Two qubits with antisymmetric exchange, and two modes with bond coupling

With Pauli matrices X, Y, Z and untruncated oscillators a and b, in units of a's quantum,
H = Z₁ + 2Z₂ + 0.5(X₁Z₂ − Z₁X₂) + a†a + 2b†b + 0.3(X₁Z₂ − Z₁X₂)(a + a†) + 0.3(X₁Z₂ − Z₁X₂)(b + b†).
Bound the ground energy E from below, by sums of squares and by constraints on the ground state's moments.

Bounds are rounded outwards (lower ones down, upper ones up). Gaps and percentages come from the printed numbers.

H is real. A Ritz state with up to 8 quanta gives E ≤ −3.33252977, which is S ≈ 0.153 below the uncoupled level at −3.180. Dropping the squares A†A with A = 0.3(X₁Z₂ − Z₁X₂) + a and 2A†A with A = 0.15(X₁Z₂ − Z₁X₂) + b leaves −0.27 + Z₁ + 2Z₂ + 0.5(X₁Z₂ − Z₁X₂) + 0.27Y₁Y₂, so E ≥ −3.4923, a gap of 1.0 S.

Any other squares A†A may be dropped too, if what remains acts on the qubits alone. Letting A combine a, a†, b, b† and qubit operators of the same symmetry gives −3.3341, closing 99% of that gap. Further terms in A, the best pair first, with the runners-up in brackets:
Z₁Z₂a and Z₁Z₂a†: −3.3336, 99% closed (in their place, the pair with Z₁a would reach about −3.3336 and that with Z₂a −3.3337).

Pruned and rounded, such a certificate is H = R + Σ Qᵢⱼvᵢ†vⱼ, with Q positive semidefinite and given by its lower triangle:
v = (Z₁, X₁Z₂, iY₁Z₂, Z₁X₂, iZ₁Y₂, a, a†, b, b†, Z₁Z₂a),
Q = [0.188; −0.107, 0.197; 0.209, −0.191, 0.273; 0.279, −0.295, 0.384, 0.553; −0.275, 0.252, −0.358, −0.505, 0.472; 0.072, 0.248, −0.086, −0.182, 0.113, 0.97; −0.072, 0.052, −0.086, −0.118, 0.113, 0, 0.029; 0.055, 0.257, −0.068, −0.206, 0.089, −0.022, −0.007, 1.982; −0.055, 0.043, −0.068, −0.094, 0.089, 0.007, 0.022, 0, 0.018; 0, 0, 0, 0, 0, 0, 0, 0, 0, 0.001].
Expanding reproduces H's terms with oscillators, for example:
X₁Z₂a: 0.248 + 0.052 = 0.3
Z₁X₂a: −0.182 − 0.118 = −0.3
X₁Z₂b: 0.257 + 0.043 = 0.3
Z₁X₂b: −0.206 − 0.094 = −0.3
a†a: 0.97 + 0.029 + 0.001 = 1
b†b: 1.982 + 0.018 = 2
Z₁a: 0.072 − 0.072 = 0
Z₁b: 0.055 − 0.055 = 0
iY₁Z₂a: 0.086 − 0.086 = 0
iZ₁Y₂a: −0.113 + 0.113 = 0
What remains is R = −1.73 + 0.618Z₁ − 0.558X₂ + 0.99Z₂ + 0.716X₁X₂ + 0.082X₁Z₂ + 0.59Y₁Y₂ − 0.5Z₁X₂, whose lowest eigenvalue gives E ≥ −3.346. This short version closes 92% of the first gap.

Allowing every A that is linear in the oscillators is the same as minimizing ⟨H⟩ over moments of degree 2 with all ⟨A†A⟩ ≥ 0, and gives −3.33252980. An eigenstate also has ⟨[H, O]⟩ = 0.
A ground state has ⟨O†[H, O]⟩ ≥ 0 as well, since O cannot lower its energy. The cases that limit the fourth moments are
O = a²: ⟨0.6(X₁Z₂a†²a − Z₁X₂a†²a) + 2a†²a²⟩ ≤ 0.
O = ab: ⟨0.3(X₁Z₂a†b†a − Z₁X₂a†b†a + X₁Z₂a†b†b − Z₁X₂a†b†b) + 3a†b†ab⟩ ≤ 0.
O = b²: ⟨0.6(X₁Z₂b†²b − Z₁X₂b†²b) + 4b†²b²⟩ ≤ 0.

In the table O runs over the products whose commutator fits the degree, and ⟨Oᵢ†[H, Oⱼ]⟩ is a positive matrix.
constraints | moments | lower bound | gap/S | time
degree 2: squares | 125 | −3.33252980 | 2.0e-7 | 30 ms
and [H, O] | 125 | −3.33252979 | 1.3e-7 | 40 ms
and O†[H, O] | 125 | −3.33252979* | 1.3e-7 | 0.1 s
degree 4: squares alone | 571 | −3.33252980 | 2.0e-7 | 0.4 s
and O†[H, O] for O = a², ab, b² | 571 | −3.33252979* | 1.3e-7 | 0.4 s
and [H, O] | 571 | −3.33252979* | 1.3e-7 | 0.7 s
and O†[H, O] | 571 | −3.33252979* | 1.3e-7 | 2 s
*Proved, but the solver was too inaccurate to tell whether these constraints give more.
Squares of degree 4 alone gain nothing, as their quartic terms cannot cancel. The solver's residuals are bounded with the ground state's ‖aᵏψ‖ ≤ 0.6ᵏ and ‖bᵏψ‖ ≤ 0.3ᵏ, which follow from taking those powers for O. Maximizing ⟨H⟩ under the last row's constraints gives E ≤ −3.3325297 with no trial state.

With ⟨H⟩ held below the Ritz bound, the sixth row encloses these moments of the equal mixture of ground states:
moment | first row's optimum (uncertified) | proved
⟨Z₁⟩ | −0.810 | [−0.8098, −0.8097]
⟨Z₂⟩ | −0.931 | [−0.9308, −0.9307]
⟨X₁Z₂⟩ | −0.552 | [−0.5524, −0.5523]
⟨Z₁X₂⟩ | 0.333 | [0.3330, 0.3331]
⟨X₁Z₂a⟩ | −0.217 | [−0.2173, −0.2172]
⟨Z₁X₂a⟩ | 0.147 | [0.1474, 0.1475]
⟨X₁Z₂b⟩ | −0.126 | [−0.1260, −0.1259]
⟨Z₁X₂b⟩ | 0.092 | [0.0917, 0.0918]
⟨a²⟩ | 0.109 | [0.1093, 0.1094]